Grand potential of free fermions on the pyrochlore lattice with two types of bond at T = 1

The infinite pyrochlore lattice has sites A, B, C and D in each cell (r₁,r₂,r₃). With a bare letter meaning cell 0, the bonds of type 1 are the translates of A–C, A–C(0,−1,0), A–D, A–D(0,0,−1), B–C, B–C(1,−1,0), B–D and B–D(1,0,−1); those of type 2 are the translates of A–B, A–B(−1,0,0), C–D and C–D(0,1,−1). Spinless fermions hop with the one-particle matrix h, whose elements are −3 on type 1 and −1 on type 2, with site energies 1 on A and −1 on B, C, D measured from the chemical potential. With Boltzmann's constant 1, bound W = −1/4 − T ln 2 − Ω, where Ω is the grand potential per site.

Bounds are rounded outwards (lower ones down, upper ones up), and the gaps between them come from the printed numbers.

Over h's eigenvalues ε, Ω = ⟨ε⟩/2 − T⟨ln 2cosh(ε/2T)⟩. So W is the mean of g(x) = ln cosh((1/2)√x) over the spectrum of x = h². As a sum of T ln(1 + x/ν²) over Matsubara frequencies ν, g has derivatives of alternating sign. The largest absolute row sum of h is 15, so x ≤ 225.

Summing the squares in a row of hᵏ gives the diagonal of h²ᵏ.
At A, h²: 4×3² + 3×1² = 39; h⁴: 39² + 2×18² + 8×9² + 4×6² + 8×3² + 2×1² = 3035; h⁶: 4×240² + 2×112² + 69² + 8×63² + 4×45² + 2×35² + 20×27² + 6×18² + 12×9² + 12×3² + 2×1² = 320157.
At B, h²: 4×3² + 3×1² = 39; h⁴: 39² + 2×18² + 4×12² + 8×9² + 8×3² + 2×1² = 3467; h⁶: 4×252² + 219² + 2×112² + 4×69² + 8×63² + 4×45² + 2×37² + 16×27² + 6×18² + 12×9² + 12×3² + 2×1² = 403389.
At C and D, h²: 4×3² + 3×1² = 39; h⁴: 39² + 2×20² + 2×12² + 8×9² + 2×6² + 8×3² + 2×1² = 3403; h⁶: 2×252² + 2×240² + 187² + 2×132² + 2×69² + 10×63² + 4×45² + 2×39² + 16×27² + 6×18² + 12×9² + 12×3² + 2×1² = 387069.

For k = 0, 1, …, the moments mₖ = ⟨xᵏ⟩ begin 1, 39, 3327, 374421, 49519731, 7274594429, 1146847107069. The means of (225 − x)xᵏ begin 186, 5448, 374154, 34724994, 3867345046, 489936639456.

A Gauss, Radau or Lobatto rule replaces the spectrum by a few weighted nodes with the same moments up to order K, fixing none, one or both ends of x's range as nodes. The others are the roots of a polynomial that is orthogonal under the weight which vanishes at those ends. The rule integrates a Hermite interpolant of g, whose remainder has one sign, so rules with a node at 0 give lower bounds and the others upper bounds.
K = 1: Lobatto gives (62/75) g(0) + (13/75) g(225), so W ≥ 1.179.
   Gauss gives g(39), so W ≤ 2.432.
K = 2: Radau gives (602/1109) g(0) + (507/1109) g(1109/13), so W ≥ 1.794.
   Radau gives 0.9504 g(908/31) + (301/6067) g(225) ≈ 1.917 + 0.338, so W ≤ 2.255.
K = 3: Lobatto gives 0.4741 g(0) + 0.50746 g(68.677) + 0.01844 g(225) ≈ 0 + 1.7511 + 0.1255, so W ≥ 1.876.
   Gauss, from the roots of 301x² − 40778x + 588915, gives 0.78008 g(16.436) + 0.21992 g(119.04) ≈ 1.0540 + 1.0473, so W ≤ 2.102.
K = 4: Radau, from the roots of x² − 194.02x + 6950.9, gives 0.39004 g(0) + 0.50834 g(47.41) + 0.10162 g(146.6) ≈ 0 + 1.398 + 0.545, so W ≥ 1.943.
   Radau, from the roots of x² − 110.76x + 1232.5, gives 0.7044 g(12.55) + 0.2867 g(98.21) + 0.008910 g(225) ≈ 0.780 + 1.222 + 0.061, so W ≤ 2.063.

Gaps are relative to the last row's midpoint, W ≈ 2.00, and some odd K are skipped.
K | W ≥ | W ≤ | gap/W
5 | 1.962 | 2.028 | 3.3%
6 | 1.980 | 2.018 | 1.9%
7 | 1.987 | 2.009 | 1.1%
8 | 1.993 | 2.006 | 0.65%
10 | 1.9978 | 2.0022 | 0.22%
12 | 1.9992 | 2.0008 | 0.080%
14 | 1.99968 | 2.00027 | 0.030%
These rules and 14 exact moments took 0.7 s. The high-temperature series begins with about 4.875 − 17.33 + 130.0 − 1305 ≈ −1187, with growing terms. Over a range of T, K = 8 gives:
T | W ≥ | W ≤
4 | 1.028244 | 1.028246
2 | 1.56151 | 1.56195
1 | 1.993 | 2.006
1/2 | 2.250 | 2.305
1/4 | 2.382 | 2.475

Now reverse the hopping's sign on the A–D(0,0,−1) bonds.
At A, h²: 4×3² + 3×1² = 39; h⁴: 39² + 18² + 8×9² + 3×6² + 8×3² + 2×1² = 2675; h⁶: 2×240² + 180² + 168² + 112² + 76² + 63² + 2×57² + 51² + 45² + 18×27² + 2×18² + 2×17² + 21×9² + 13×3² + 2×1² = 225405.
At B, h²: 4×3² + 3×1² = 39; h⁴: 39² + 18² + 3×12² + 8×9² + 6² + 8×3² + 2×1² = 3035; h⁶: 2×252² + 2×192² + 183² + 112² + 76² + 69² + 3×63² + 57² + 51² + 3×45² + 18×27² + 2×19² + 4×18² + 2×15² + 15×9² + 12×3² + 2×1² = 298053.
At C, h²: 4×3² + 3×1² = 39; h⁴: 39² + 20² + 2×12² + 8×9² + 6² + 8×3² + 2² + 2×1² = 2971; h⁶: 252² + 240² + 192² + 180² + 151² + 132² + 96² + 5×63² + 57² + 51² + 45² + 19×27² + 2×21² + 4×18² + 15² + 16×9² + 12×3² + 2×1² = 285189.
At D, h²: 4×3² + 3×1² = 39; h⁴: 39² + 20² + 12² + 8×9² + 3×6² + 8×3² + 2² + 2×1² = 2899; h⁶: 252² + 240² + 192² + 168² + 132² + 115² + 96² + 69² + 63² + 2×57² + 51² + 3×45² + 17×27² + 2×21² + 2×18² + 15² + 18×9² + 12×3² + 2×1² = 265677.
The moments become 1, 39, 2895, 268581, 27992019, 3144836429, …, first differing at m₂. With the same K for both models, it takes K = 5 to prove that this lowers Ω, by W ≥ 2.048 against the old bound, W ≤ 2.028.